Bounds on the magnetization curve of the spin-3/2 Heisenberg antiferromagnet on the Kekulé honeycomb lattice, J = (1/4, 1)

Spins 3/2 sit on the infinite Kekulé honeycomb lattice. Its 2D cell has six sites (A1 to A6), and A6(0,−1) is A6 shifted by (0,−1) cells. Each cell's nine bonds form two symmetry classes:
class 1, J₁ = 1/4: A1–A2, A1–A4, A2–A3, A3–A6, A4–A5, A5–A6 (making hexagons)
class 2, J₂ = 1: A1–A6(0,−1), A2–A5(1,−1), A3–A4(1,0) (making dimers)
H = Σ J Sᵢ·Sⱼ − h Σ Sᶻᵢ counts each bond once, with ħ = 1. Bound the ground-state energy per site e at every h ≥ 0, and the field h* at which all spins become polarized.

Decimal bounds and ranges are rounded outwards (lower ends down, upper ends up). Gaps come from the rounded bounds.

Let c₁, c₂ be the mean of ⟨S·S⟩ over each class, and m that of ⟨Sᶻ⟩. Then e = (1/4)c₁ + (1/2)c₂ − hm. A piece with total spin T has Tᶻ ≤ T, so any rising line under its levels, plotted against T, is an operator inequality in Tᶻ. Averaged over the piece's symmetry copies, it holds for these means in any state. S₁, S₂, … are a piece's spins as listed, and a sum of spins shares its letter with its quantum number.

The bond A1–A2 has levels −15/4, −11/4, −3/4, 9/4 at T = 0, 1, 2, 3, so c₁ ≥ max[−15/4, 2m − 15/4, 4m − 19/4, 6m − 27/4].
The bond A1–A6(0,−1) likewise gives c₂ ≥ max[−15/4, 2m − 15/4, 4m − 19/4, 6m − 27/4].
(a) On the three-arm star {A1, A2, A4, A6(0,−1)}, K = S₂+S₃+S₄ and T = S₁+K give S₁·K = (1/2)T(T+1) − (1/2)K(K+1) − 15/8. Its lowest level for each T is −15/4, −21/4, −27/4, −33/4, −17/4, 3/4, 27/4 at T = 0, 1, 2, 3, 4, 5, 6, and Tᶻ averages to 4m. So
  2c₁ + c₂ ≥ max[−33/4, 16m − 81/4, 20m − 97/4, 24m − 117/4].

Minimizing e under these, with c₁ ≤ 9/4, c₂ ≤ 9/4 and |m| ≤ 3/2, gives a broken line:
h | optimal c₁, c₂ | optimal m | e ≥
0 to 3/4 | −9/4, −15/4 | 0 | −39/16
3/4 to 3 | −11/4, −11/4 | 1/2 | −33/16 − (1/2)h
3 to 9/2 | −3/4, −3/4 | 1 | −9/16 − h
above 9/2 | 9/4, 9/4 | 3/2 | 27/16 − (3/2)h
As e is concave in h, and its slope is at least −3/2, only the corners need proof, each by a positive combination of the inequalities:
  h = 0: e = (3/8)c₂ + (1/8)(2c₁ + c₂) ≥ −45/32 − 33/32 = −39/16
  h = 3/4: e = (3/8)(c₂ − 2m) + (1/8)(2c₁ + c₂) ≥ −45/32 − 33/32 = −39/16
  h = 3: e = (1/4)(c₁ − 4m) + (1/2)(c₂ − 4m) ≥ −19/16 − 19/8 = −57/16
  h = 9/2: e = (1/4)(c₁ − 6m) + (1/2)(c₂ − 6m) ≥ −27/16 − 27/8 = −81/16

Trial states give upper bounds. In the cone state the spins have azimuth 0° at A1, 180° at A2, 0° at A3, 180° at A4, 0° at A5, 180° at A6 in every cell, and one polar angle θ. So e ≤ −(27/16) sin²θ + (27/16) cos²θ − (3/2)h cos θ, which is least at cos θ = (2/9)h, up to 1.
State 1 has each class-2 bond at its lowest level with T = Tᶻ = 0: c₁ = 0, c₂ = −15/4 and m = 0, so e ≤ −15/8.
State 2 has all spins up: c₁ = 9/4, c₂ = 9/4 and m = 3/2, so e ≤ 27/16 − (3/2)h.

The pieces are added one at a time below. Gaps are relative to 1.875, the size of the trial energy at h = 0. The last column is what the inequalities allow once e is at most the trial energy, before that is rounded.
h | e ≥ from bonds | with (a) | e ≤ | gap | m over its saturated value
0 | −2.813 | −2.438 | −1.875 (state 1) | 30% | ≤ 0.38
1 | −2.813 | −2.563 | −1.875 (state 1) | 37% | ≤ 0.57
2 | −3.063 | −3.063 | −2.354 (cone) | 38% | ≤ 0.73
3 | −3.563 | −3.563 | −3.187 (cone) | 20% | 0.22 to 0.84
4 | −4.563 | −4.563 | −4.354 (cone) | 11% | 0.52 to 0.95

Above h = 9/2 the lower bound equals the polarized state's energy, so h* ≤ 9/2 = 4.5. The cone is lower than that state up to h = 9/2. So h* = 9/2 exactly.